Necessary and sufficient conditions for the screened Coulomb potential of a 1s cloud to bind

In the continuum in three dimensions, H = −∇² − g v(r) (ħ = 1, mass ½), with v(r) = (1 + 1/r)e^(−2r). For angular momenta ℓ = 0, 1, 2, 3, 4, 6 and 8, bound the coupling at which the first bound state appears.

Bounds and their coefficients are rounded outwards (lower bounds down, sufficient couplings up). The table of lower bounds and the errors come from the printed numbers.

With t = ln r and λ = ℓ + ½, a sector binds exactly when some w(t), which stands for √r times the radial function, has ∫(w′² + λ²w²) dt < g∫q w² dt, where q = r²v. Hölder's inequality and the sharp Sobolev inequality on the line then require g^p I(p) ≥ C(2λ)^(2p−1), with I(p) = ∫q^p dt and C = p^p Γ(p)²/((p − 1)^(p−1) Γ(2p)) (Glaser–Martin–Grosse–Thirring). p = 1 is Bargmann's condition.

I(1) = ∫ r(1/r + 1)e^(−2r) dr = 3/4 = 0.75, so g ≥ 8λ/3
I(5/4) = ∫ r^(3/2) (1/r + 1)^(5/4) e^(−5r/2) dr ≈ 0.484714, so g ≥ 4.6022λ^(6/5)
I(3/2) = ∫ r²(1/r + 1)^(3/2) e^(−3r) dr ≈ 0.321578, so g ≥ 5.4407λ^(4/3)
I(2) = ∫ r³(1/r + 1)²e^(−4r) dr = 19/128 ≈ 0.148437, so g ≥ 5.9941λ^(3/2)
I(3) = ∫ r⁵(1/r + 1)³e^(−6r) dr = 17/486 ≈ 0.0349794, so g ≥ 5.9043λ^(5/3)
I(4) = ∫ r⁷(1/r + 1)⁴e^(−8r) dr = 9243/1048576 ≈ 0.00881481, so g ≥ 5.5999λ^(7/4)
I(6) = ∫ r¹¹(1/r + 1)⁶e^(−12r) dr = 264245/429981696 ≈ 0.000614549, so g ≥ 5.1168λ^(11/6)
p → ∞ is Hardy's bound. q peaks at r ≈ 0.707, where dq/dr = (1 − 2r²)e^(−2r) vanishes, and q ≤ 0.29347 gives g ≥ 3.4075λ².

The resulting lower bounds on g are:
ℓ | p = 1 | 5/4 | 3/2 | 2 | 3 | 4 | 6 | ∞
0 | 1.33 | 2.00 | 2.159 | 2.119 | 1.85 | 1.66 | 1.43 | 0.851
1 | 4.00 | 7.48 | 9.34 | 11.01 | 11.605 | 11.38 | 10.76 | 7.66
2 | 6.66 | 13.8 | 18.4 | 23.6 | 27.18 | 27.83 | 27.45 | 21.2
3 | 9.33 | 20.6 | 28.9 | 39.2 | 47.6 | 50.15 | 50.86 | 41.7
4 | 12.0 | 27.9 | 40.4 | 57.2 | 72.4 | 77.8 | 80.64 | 69.0
6 | 17.3 | 43.4 | 65.9 | 99.3 | 133 | 148 | 158.2 | 143
8 | 22.6 | 60.0 | 94.3 | 148 | 209 | 236 | 258.7 | 246

As v never rises, the s wave also needs √g ∫√v dr ≥ π/2 (Calogero–Cohn), and ∫√v dr ≈ 2.12756 gives g ≥ 0.54.

Any trial w gives a sufficient coupling, the left side's integral over the right's. Calogero's has a kink at r = R, and the Sobolev optimizers are smooth.
ℓ = 0: √min(r/R, R/r) with R = 0.58 gives 1/0.37626, or 2.66. √sech(ln(r/0.54)) gives (3π/8)/0.533186, or 2.210.
ℓ = 1: min(r/R, R/r)^(3/2) with R = 0.66 gives 3/0.17655, or 17.0. sech²(3 ln(r/0.59)/4) gives (24/5)/0.410230, or 11.701.
ℓ = 2: min(r/R, R/r)^(5/2) with R = 0.68 gives 5/0.11249, or 44.5. sech³(5 ln(r/0.63)/6) gives (64/7)/0.326784, or 27.979.
ℓ = 3: min(r/R, R/r)^(7/2) with R = 0.69 gives 7/0.081960, or 85.5. sech⁵(7 ln(r/0.64)/10) gives (512/33)/0.303655, or 51.095.
ℓ = 4: min(r/R, R/r)^(9/2) with R = 0.69 gives 9/0.064301, or 140.0. sech⁵(9 ln(r/0.66)/10) gives (1536/77)/0.246243, or 81.01.
ℓ = 6: min(r/R, R/r)^(13/2) with R = 0.7 gives 13/0.044841, or 290. sech⁸(13 ln(r/0.67)/16) gives (32768/935)/0.217495, or 161.135.
ℓ = 8: min(r/R, R/r)^(17/2) with R = 0.71 gives 17/0.034386, or 495. sech⁸(17 ln(r/0.68)/16) gives (32768/715)/0.170048, or 269.51.

A validated node count gives the true thresholds, and relative errors are measured from the middle of its interval. The table has them for the better upper bound and for the best finite p above. Its last columns share out the latter's loss, unless that is negligible, between the two inequalities, in the true state (uncertified).
ℓ | between | upper bound's error | p | its error | Hölder's share | Sobolev's
0 | 2.1965 and 2.1966 | 0.61% | 3/2 | 1.7% | 75% | 25%
1 | 11.6758 and 11.6759 | 0.22% | 3 | 0.61% | 76% | 24%
2 | 27.9392 and 27.9393 | 0.14% | 4 | 0.39% | 73% | 27%
3 | 51.0053 and 51.0054 | 0.18% | 6 | 0.28% | 64% | 36%
4 | 80.881 and 80.882 | 0.16% | 6 | 0.30% | 64% | 36%
6 | 161.0710 and 161.0711 | 0.040% | 6 | 1.8% | 55% | 45%
8 | 268.517 and 268.518 | 0.37% | 6 | 3.7% | 54% | 46%